Quantum Max Cut on a graph with 7 vertices and 11 edges

On 7 qubits, hᵢⱼ = (1 − SWAPᵢⱼ)/2 projects on a singlet. Bound the top eigenvalue λ of Σ hᵢⱼ over the 11 edges 1–2, 1–3, 2–3, 2–5, 3–4, 4–5, 4–6, 4–7, 5–6, 5–7, 6–7.

Bounds are rounded outwards (lower ones down, upper ones up). Percentages come from the printed bounds, and the share of λ that the matching achieves is rounded down.

Any state's score bounds λ from below. A maximum cut, {1,3,5,7} | {2,4,6}, misses 1–3, 4–6, 5–7, and scores 8/2 as a product state. Singlets on the matching 1–3, 4–7, 5–6 leave 1/4 on the other edges, and score 3 + 8/4 = 5.

From above, a star of d edges has Σh ≤ (d+1)/2, so the positive parts of 2⟨h⟩ − 1 form a fractional matching. Its dual, yᵢ + yⱼ ≥ 1 with y = 1/2 on every vertex, gives λ ≤ (11 + 3.5)/2 = 7.25.

Squares of Hermitian operators are nonnegative, and expand by h² = h and {hᵢⱼ, hᵢₖ} = (hᵢⱼ + hᵢₖ − hⱼₖ)/2. Images are under the 4 symmetries generated by (6 7) and (2 3)(4 5).
  (4 − 2h₁₂ − h₂₃ − 3h₂₅)² = 16 − 8h₁₂ − 4.5h₂₃ − 10.5h₂₅ − h₁₃ − 3h₁₅ − 1.5h₃₅, weight 10, 2 images
  (5 − 3h₂₅ − 2(h₄₅ + h₅₆ + h₅₇))² = 25 − 12h₂₅ − 9(h₄₅ + h₅₆ + h₅₇) − 3(h₂₄ + h₂₆ + h₂₇) − 2(h₄₆ + h₄₇ + h₆₇), weight 18, 2 images
  (3 − 2(h₁₂ + h₁₃ + h₂₃))² = 9 − 6(h₁₂ + h₁₃ + h₂₃), weight 39
  (3 − 2(h₄₆ + h₄₇ + h₆₇))² = 9 − 6(h₄₆ + h₄₇ + h₆₇), weight 21, 2 images
The weighted sum is ≥ 0, with constant 2×10×16 + 2×18×25 + 39×9 + 2×21×9 = 1949. Dropping non-edges, each coefficient of −h should reach 324:
  1–2, 1–3: 10×8 + 10×1 + 39×6 = 324
  2–3: 2×10×4.5 + 39×6 = 324
  2–5, 3–4: 10×10.5 + 18×12 = 321, short by 3 each
  4–5: 2×18×9 = 324
  4–6, 4–7, 5–6, 5–7: 18×2 + 18×9 + 21×6 = 324
  6–7: 2×18×2 + 2×21×6 = 324
Since h ≤ 1, λ ≤ (1949 + 6)/324 < 6.0340.

Diagonalization certifies 5.58870 ≤ λ ≤ 5.58871. Measured from the lower end, the stars are 30% off and these squares 8.0%. At level k of a hierarchy, a semidefinite program finds the best sum of squares of degree-k polynomials in Paulis or swaps:
  Pauli level 1 (10 moments): λ ≤ 6.8751, 23% off
  swap level 1 (47 moments): λ ≤ 5.6924, 1.9% off
  Pauli level 2 (47 moments): λ ≤ 5.6342, 0.81% off
  swap level 2 (81 moments, 0.3 s): λ ≤ 5.58871, <0.001% off

Uncertified ⟨h⟩ at swap level 1 (in brackets, the top eigenstate), for one edge of each symmetry class: 0.51 (0.36) on 1–2, 0.43 (0.64) on 2–3, 0.78 (0.79) on 2–5, 0.42 (0.64) on 4–5, 0.40 (0.25) on 4–6, 0.66 (1.00) on 6–7. The relaxation puts 7.647 on the 21 pairs within {1…7}, where a total spin ≥ 1/2 allows (7 − 1)(7 + 3)/8 = 7.5. That constraint alone gives 5.6659, closing 26% of the gap.

Total spin 7/2 scores 0. For each lower total spin S, the top eigenvalue, and its bound from swap level 1 with ⟨hS²⟩ = S(S+1)⟨h⟩ imposed:
  S = 5/2, irrep [6,1], dimension 7 − 1 = 6: x/2 ≈ 2.809, where x² − 9x + 19 = 0; bound 2.810
  S = 3/2, irrep [5,2], dimension 21 − 7 = 14: 4.714; bound 4.768
  S = 1/2, irrep [4,3], dimension 35 − 21 = 14: x/2 ≈ 5.589, where x³ − 26x² + 219x − 596 = 0; bound 5.663
Only S = 1/2 has a bound reaching λ.

By the printed squares alone, the matching achieves 5/6.0340 ≥ 82.8% of λ.